A sum of squares for two coupled anharmonic coordinates

A particle in two dimensions has H = −∇² + V with V = x⁴/2 + y⁴/2 + x²y − xy²/4 + y²/2 (ħ²/2m = 1). E₀ is its lowest energy. Enclose E₀ between a sum of squares and a Gaussian.

Bounds are rounded outwards (lower ones down, upper ones up). Gaps and percentages come from the rounded numbers as printed.

For any real vector field W, H = ΣAᵢ†Aᵢ + U with Aᵢ = ∂ᵢ + Wᵢ and U = V + div W − |W|². So E₀ ≥ min U.

W = (x/2, y/2) has div W = 1 and |W|² = x²/4 + y²/4, so
  U = x⁴/2 + y⁴/2 + x²y − xy²/4 − x²/4 + y²/4 + 1
    = (1/2)(x² − y²/2 + y/2 − 1/2)² + (3/8)(y² + y/3 − 2/3)² + (1/2)(xy + x/2 − y/4)² + (1/8)(x + y/2)² + (13/48)(y + 10/13)² + 57/104
and E₀ ≥ 57/104 > 0.54.

W = (5x/8 + y/16 − 1/20, x/16 + 7y/8 + 1/4) has div W = 3/2 and |W|² = 101x²/256 + 3xy/16 + 197y²/256 − x/32 + 69y/160 + 13/200, so
  U = x⁴/2 + y⁴/2 + x²y − xy²/4 − 101x²/256 − 3xy/16 − 69y²/256 + x/32 − 69y/160 + 287/200
    = (1/2)(x² − y²/6 + 3y/4 − 133/256)² + (35/72)(y² − 6x/35 + 9y/70 − 3177/4480)² + (1/6)(xy + 3x/4 − y/4 − 3/16)² + (19/1120)(x − 23y/19 − 359/304)² + (1/114)(y − 2493/2560)² + 533591/524288
and E₀ ≥ 533591/524288 > 1.01.

Upper bound. Let ψ² be Gaussian with covariance C = [[α, κ], [κ, β]] and mean (x₀, y₀), so that its kinetic energy is tr C⁻¹/4. Here ⟨V⟩ = x₀⁴/2 + 3x₀²α + 3α²/2 + y₀⁴/2 + 3y₀²β + 3β²/2 + x₀²y₀ + 2x₀κ + y₀α − x₀y₀²/4 − x₀β/4 − y₀κ/2 + y₀²/2 + β/2. With α = 2/5, β = 2/5, κ = 0, x₀ = 0 and y₀ = −1/5, E₀ ≤ (5/8 + 5/8) + (6/25 + 361/1250 − 2/25 + 11/50) = 4797/2500 < 1.92.

So 1.01 ≤ E₀ ≤ 1.92, a gap of 49% of the zero-point energy (1.85). Numerically (uncertified) E₀ ≈ 1.836. On the same scale the lower bounds 0.54 and 1.01 miss it by 70% and 45%, and the upper by 4.5%.